An acceptor in a spherical valence band in an exchange field

The Luttinger parameters are γ₁ = 1 and γ₂ = γ₃ = 0.1. With spin-3/2 matrices J, in effective atomic units, H = 0.625p² − 0.1(p·J)² − 0.2J_z − 1/r. Enclose E, the lowest level with F_z = L_z + J_z = 1/2 and even parity, in the 3D continuum.

Bounds are rounded outwards (lower ones down, upper ones up), and each ε up to which W ≥ 0 is proved is rounded down. Gaps and percentages come from the printed numbers.

The bands' inverse masses are 0.8 and 1.2. At p = 0 the states J_z = 3/2, 1/2, −1/2, −3/2 have energies −0.3, −0.1, 0.1 and 0.3, so the lowest edge is E₀ = −0.3. The kinetic energy is ½p·Gp for a 12×12 matrix G, whose symmetric choice has eigenvalues 0.6 (×4), 1.1 (×6) and 1.5 (×2). The momenta commute, so 0.2iε_abc J_c can be added to G_ab for free, which makes them 0.8 (×10) and 2 (×2).

The kinetic energy is at least 0.4p², and the sector's lowest Coulomb level has n = 1, so E ≥ −1/(2·0.8·1²) − 0.3 ≥ −0.9250. From above, the trial function e^(−λr) with nℓ, m, spin = 1s, 0, 1/2 has ⟨H⟩ = 0.5λ² − λ − 0.1, and λ = 1 gives E ≤ −0.6.

To prove E ≥ ε, show that H − ε has no negative eigenvalue. For a share t of the kinetic energy, write H − ε = [t(p² + λ²)/2 − 1/r] + W. The bracket is diagonal in the Sturmians, which are Coulomb functions with the common exponent λ and ⟨1/r⟩ = 1. Its entries are tλn − 1, with n = radial nodes + ℓ + 1, so only the first few are negative. W is a sum of squares ‖Xψ‖². Projecting each Xψ on a few Sturmians can only lower it, and leaves a finite matrix (Bazley–Fox).

Take t = 0.79, λ = 1.2 and ε = −0.8689, so that W = ½p·(G − 0.79)p + diag(0.0001, 0.2001, 0.4001, 0.6001). Drop the last term, which is positive. Let c₁ to c₇ be ψ's coefficients on (nℓ, m, spin) = (1s, 0, 1/2), (2s, 0, 1/2), (3s, 0, 1/2), (3d, 2, −3/2), (3d, 1, −1/2), (3d, 0, 1/2), (3d, −1, 3/2). The bracket is nonnegative on all others, and on these it gives
  −0.052c₁² + 0.896c₂² + 1.844c₃² + 1.844c₄² + 1.844c₅² + 1.844c₆² + 1.844c₇².
Projected on n ≤ 2, the term in p·(G − t)p adds
  0.09450(c₁ − (√3/3)c₃ + (40√3/63)c₄ − (20√6/63)c₆ + (40√3/63)c₇)²
  + 0.2517(c₄ − 0.8257c₅ + 0.6581c₆ − 0.4540c₇)²
  + 0.01438(c₅ − 0.7078c₆ + 0.6646c₇)²
  + 0.01262(c₆ − 0.5477c₇)²
  + 0.009688(c₇)².
The sum has the diagonal 0.0425, 0.896, 1.88, 2.21, 2.03, 2.03, 2.03. Eliminating c₇ down to c₁ gives the pivots 2.03, 2.02, 2.02, 2.19, 1.87, 0.896, 0.029. With no negative pivots, E ≥ −0.8689.

Now every square is projected on n ≤ N + 1 and ℓ ≤ max ℓ + 1. The upper bound is Rayleigh–Ritz's on n ≤ N, with its own λ, and both are checked in interval arithmetic.
N | max ℓ | functions | λ | t | lower | upper | gap/binding | seconds, given λ
1 | 0 | 1 | 0.95 | 0.79 | −0.662 | −0.600 | 0.19 | 0.1
2 | 1 | 2 | 0.9 | 0.79 | −0.639 | −0.600 | 0.12 | 0.1
3 | 2 | 7 | 0.9 | 0.79 | −0.6280 | −0.6170 | 0.035 | 0.1
5 | 4 | 21 | 0.9 | 0.79 | −0.6219 | −0.61845 | 0.011 | 0.1
7 | 5 | 39 | 0.9 | 0.79 | −0.6202 | −0.61864 | 0.0049 | 0.1
10 | 6 | 82 | 0.9 | 0.78 | −0.61936 | −0.618681 | 0.0021 | 0.2
14 | 7 | 134 | 0.9 | 0.78 | −0.61898 | −0.618694 | 9.0e-4 | 0.2
20 | 8 | 260 | 0.9 | 0.78 | −0.61881 | −0.618697 | 3.5e-4 | 0.3
28 | 10 | 468 | 0.9 | 0.78 | −0.618740 | −0.618697 | 1.3e-4 | 0.6
34 | 12 | 682 | 0.9 | 0.78 | −0.618723 | −0.618697 | 8.2e-5 | 2
The binding energy obeys 0.318697 ≤ E₀ − E ≤ 0.318723, and relative gaps use its lower end. The earlier lower bounds fall short of the best upper one by 96.1% (heaviest mass) and 79% (the worked projection).

Keeping only the lowest angular momenta, at N = 20 and the same λ, with t searched afresh:
max ℓ | its weight in ψ at N = 34 (uncertified) | lower | upper
0 | 0.98056 | −0.6237 | −0.599
2 | 0.01943 | −0.61881 | −0.618689
4 | 7.6e-6 | −0.61881 | −0.618697
6 | 5.2e-10 | −0.61881 | −0.618697

At N = 20 and λ = 0.9, a small t leaves more Sturmians with tλn < 1, and a large t makes W ≥ 0 fail sooner:
t | 1/(tλ) | W ≥ 0 is proved up to ε = | lower
0.08 | 13.9 | −0.3324 | none found
0.2 | 5.56 | −0.3810 | −0.6213
0.4 | 2.78 | −0.4620 | −0.61945
0.78 | 1.42 | −0.6159 | −0.61881

The best Ritz function's moments (uncertified), with the first trial's in brackets, are ⟨1/r⟩ ≈ 1.03 (1.00), ⟨r⟩ ≈ 1.46 (1.50), ⟨p²⟩ ≈ 1.11 (1.00), ⟨J_z⟩ ≈ 0.506 (0.500) and ⟨J_z²⟩ ≈ 0.283 (0.250).

Other levels, bounded the same way:
sector | level | lower | upper | level − E ≥ | ≤
F_z = 3/2, even | 1 | −0.81579 | −0.81576 | −0.19710 | −0.19703
F_z = 3/2, odd | 1 | −0.43968 | −0.43967 | 0.17901 | 0.17906
F_z = 1/2, odd | 1 | −0.42368 | −0.42366 | 0.19501 | 0.19507

Varying the coefficient of −J_z:
coefficient of −J_z | E₀ | binding at least | at most
0 | 0 | 0.51871 | 0.51874
0.1 | −0.15 | 0.41838 | 0.41842
0.2 | −0.3 | 0.31869 | 0.31873
0.4 | −0.6 | 0.12277 | 0.12303
0.8 | −1.2 | 0.05797 | 0.05799